Intensity-dependent Rabi model with a Kerr term: can a converged truncation be trusted?

A doublet (σz = ±1, σ₊ = σ₋† = |↑⟩⟨↓|) couples to an untruncated oscillator a. In units of a's quantum,
H = a†a + 6σz + 0.0005a†²a² + 0.55(a√(a†a) + √(a†a)a†)(σ₊ + σ₋).
Among the states that H connects to |0,↓⟩ (no quanta), the lowest level seems to settle when a few are kept. Is that plateau the sector's ground energy?

Bounds are rounded outwards (lower ones down, upper ones up). Gaps and percentages come from the printed numbers, and the percentage for the plateau is rounded up.

a√(a†a)σ₊ annihilates |0,↓⟩, and √(a†a)a†σ₊ and √(a†a)a†σ₋ alternately generate |0,↓⟩, |1,↑⟩, |2,↓⟩, |3,↑⟩, |4,↓⟩, …. In this chain d(n) = ⟨n|H|n⟩ and β(n) = ⟨n−1|H|n⟩², counting sites from 0.
|2j,↓⟩: d(2j) = 2j − 6 + 0.0005(2j)(2j−1) = 0.002j² + 1.999j − 6, β(2j) = 0.3025(2j)².
|2j+1,↑⟩: d(2j+1) = (2j+1) + 6 + 0.0005(2j+1)(2j) = 0.002j² + 2.001j + 7, β(2j+1) = 0.3025(2j+1)².
Thus d = −6, 7, −3.999, 9.003, −1.994, 11.01, 0.015, 13.021, … and β = 0, 0.3025, 1.21, 2.7225, 4.84, 7.5625, 10.89, 14.8225, ….

Cut after sites 1, 2, 3, 4, 6 and 8, the chain gives the upper bounds −6.02322772, −6.02434232, −6.02445753, −6.02446867, −6.02447040 and −6.02447045.

Further along, a flat wave of alternating sign has about this energy:
n | (d(n) + d(n+1))/2 | β(n+1) | β(n+2) | mean d minus both √β
2 | 2.502 | 2.7225 | 4.84 | −1.35
4 | 4.508 | 7.5625 | 10.89 | −1.54
10 | 10.55 | 36.6025 | 43.56 | −2.10
20 | 20.7 | 133.4025 | 146.41 | −2.95
40 | 41.3 | 508.5025 | 533.61 | −4.35
100 | 105.5 | 3085.8025 | 3147.21 | −6.15
200 | 220.5 | 12221.3025 | 12343.21 | −1.15
400 | 480.5 | 48642.3025 | 48885.21 | 38.9

For any weight q > 0, a link can lower the energy by at most qψ(n)² + (β/q)ψ(n−1)², by a completed square. So H ≥ diag R, with R(n) = d(n) − q(n) − β(n+1)/q(n+1) and q(0) = 0. The weights q(2j) = 0.5(2j) and q(2j+1) = 0.55(2j+1) give
R(2j) = 0.002j² + 1.999j − 6 − 0.5(2j) − 0.55(2j+1) = 0.002j² − 0.101j − 6.55,
R(2j+1) = 0.002j² + 2.001j + 7 − 0.55(2j+1) − 0.605(2j+2) = 0.002j² − 0.309j + 5.24.
So the lowest energy is E ≥ R(50) = −7.825.

Now keep up to 192 sites exact. Positive Schur pivots on those sites prove each lower bound. With S = d(0) − E ≈ 0.0245:
last site kept | lower (pivots) | upper (chain cut there) | gap/S | time
23 | −7.83 (tail) | −6.02 | 74 | 7 ms
45 | −7.83 (tail) | −6.02 | 74 | 8 ms
76 | −7.45 (tail) | −6.02 | 58 | 10 ms
112 | −6.70 (tail) | −6.02 | 28 | 20 ms
150 | −6.70 (tail) | −6.02 | 28 | 20 ms
191 | −6.0244704539 | −6.0244704538 | 4.1e-9 | 20 ms
(tail): set by the least R further out.

So the plateau is the lowest level, to within 0.00002% of S. The last trial state peaks on site 0, |0,↓⟩, with ⟨a†a⟩ ≈ 0.00346 and ⟨σz⟩ ≈ −0.996 (uncertified). The first bound is short by 7349% of S.